Periodic minorants for the fluxonium potential 4φ² − 4 cos φ − 0.4 cos 2φ

A Josephson junction shunted by an inductor, at zero flux, has H = 4n² + V in units of its charging energy, with V = 4φ² − 4 cos φ − 0.4 cos 2φ. Here n = −i d/dφ, and φ runs over the whole line. Bound the two lowest levels, E₀ and E₁.

Bounds, including those on π² and E₁ − E₀, are rounded outwards (lower ones down, upper ones up). Gaps come from the printed numbers.

Replacing the cosines by −4.4 leaves an oscillator of frequency 8, so E₀ ≥ −0.40 and E₁ ≥ 7.60. To do better, take a whole number M, put z = cos(φ/M), and keep the first J of the positive terms in φ² = M²[2(1 − z) + (1/3)(1 − z)² + (4/45)(1 − z)³ + …], for |φ| ≤ πM. Neumann cuts at ±πM only lower the levels, so in each parity the lesser of the inner level and the least V outside is a lower bound. With M = 1, V > 34.8 outside, as π² > 9.8, and J = 1 gives V ≥ −0.8z² − 12z + 8.4 inside. The inner problem's lowest even and odd states ψ have the sign of a factor G, so μₜ = ∫zᵗGψ dφ are moments of a positive measure (Handy and Bessis). Write (H − E)Gh(z) = GR, with primes for d/dz. Then ∫GRψ dφ = 0 is their recursion.
For E₀, with G = 1 and μ₀ = 1:
  R = (4z² − 4)h″ + 4zh′ + (−0.8z² − 12z + 8.4 − E)h
  −0.8μₜ₊₂ − 12μₜ₊₁ + [0.4(10t² + 21) − E]μₜ − 4t(t − 1)μₜ₋₂ = 0
  μ₂ = 10.5 − 1.25E − 15μ₁
  μ₃ = −157.5 + 18.75E + 240.5μ₁ − 1.25Eμ₁
  μ₄ = (42764 − 5320E + 25E² − 65040μ₁ + 600Eμ₁)/16
At E = 0.446,
  h = z⁴ + 4z³ + 12.3z² + 20.5z + 12.6
  h′ = 4z³ + 12z² + 24.6z + 20.5
  h″ = 12z² + 24z + 24.6
  R = −0.8z⁶ − 15.2z⁵ + 14.114z⁴ + 11.816z³ − 9.4458z² − 2.143z + 1.8204
R is positive for −1 < z < 1, with minimum 0.13 at z ≈ −0.604. As h > 0 too, the local energy E + R/h exceeds E, and E₀ > 0.446 (Barta).
For E₁, with G = sin(φ/2) and μ₀ = 1:
  R = (4z² − 4)h″ + (8z + 4)h′ + (−0.8z² − 12z + 9.4 − E)h
  −0.8μₜ₊₂ − 12μₜ₊₁ + [0.2(20t² + 20t + 47) − E]μₜ + 4tμₜ₋₁ − 4t(t − 1)μₜ₋₂ = 0
  μ₂ = 11.75 − 1.25E − 15μ₁
  μ₃ = −171.25 + 18.75E + 246.75μ₁ − 1.25Eμ₁
  μ₄ = (48789 − 5570E + 25E² − 69080μ₁ + 600Eμ₁)/16
At E = 9.3,
  h = z⁴ + 5z³ + 17.6z² + 34.9z + 25.6
  h′ = 4z³ + 15z² + 35.2z + 34.9
  h″ = 12z² + 30z + 35.2
  R = −0.8z⁶ − 16z⁵ + 6.02z⁴ + 17.38z³ − 3.12z² − 3.71z + 1.36
R is positive for −1 < z < 1, with minimum 0.43 at z ≈ 0.338. Also h > 0, so E₁ > 9.3.

The table has the best bounds found for other M and J too, each with an exactly checked h. Diagonalization guides the choice of M, E and the highest moment, and the times leave out the lower orders run first. The gap is from E₀'s lower bound to its best upper bound, which is given below, relative to E₁ − E₀ ≈ 9.77.

M | J | highest moment in either parity | E₀ ≥ | E₁ ≥ | gap | seconds
1 | 1 | 8 | 0.46 | 9.3 | 0.019 | 0.1
1 | 2 | 8 | 0.602 | 10.07 | 0.0042 | 0.2
2 | 1 | 16 | 0.600 | 10.18 | 0.0044 | 0.3
2 | 3 | 20 | 0.64274 | 10.4111 | 3.2×10⁻⁵ | 0.4
3 | 4 | 24 | 0.6430534 | 10.414316 | 2.5×10⁻⁷ | 0.7
4 | 8 | 32 | 0.6430558408 | 10.41434653 | 8.7×10⁻¹⁰ | 2

For M = 2 and J = 3 the potential is (−144z⁴ − 64z³ + 216z² − 2112z + 1906)/45. Moments up to z⁴, z⁸, z¹², z¹⁶ and z²⁰ give E₀ ≥ −4.5, 0.37, 0.6409, 0.64273 and 0.64274.

From above, a Gaussian of variance v, and φ times it, have the energies
  1/v + 4v − 4 exp(−0.5v) − 0.4 exp(−2v)
  3/v + 12v − 4(1 − v) exp(−0.5v) − 0.4(1 − 4v) exp(−2v)

oscillator states of each parity | v | E₀ ≤ | E₁ ≤
1 | 0.5 | 0.738 | 10.59
4 | 0.5 | 0.643081 | 10.41445
12 | 0.5 | 0.6430558493 | 10.41434664
45 | 0.2 | 0.6430558498 | 10.41434664

So the best bounds put the transition energy E₁ − E₀ in [9.771290680, 9.771290800].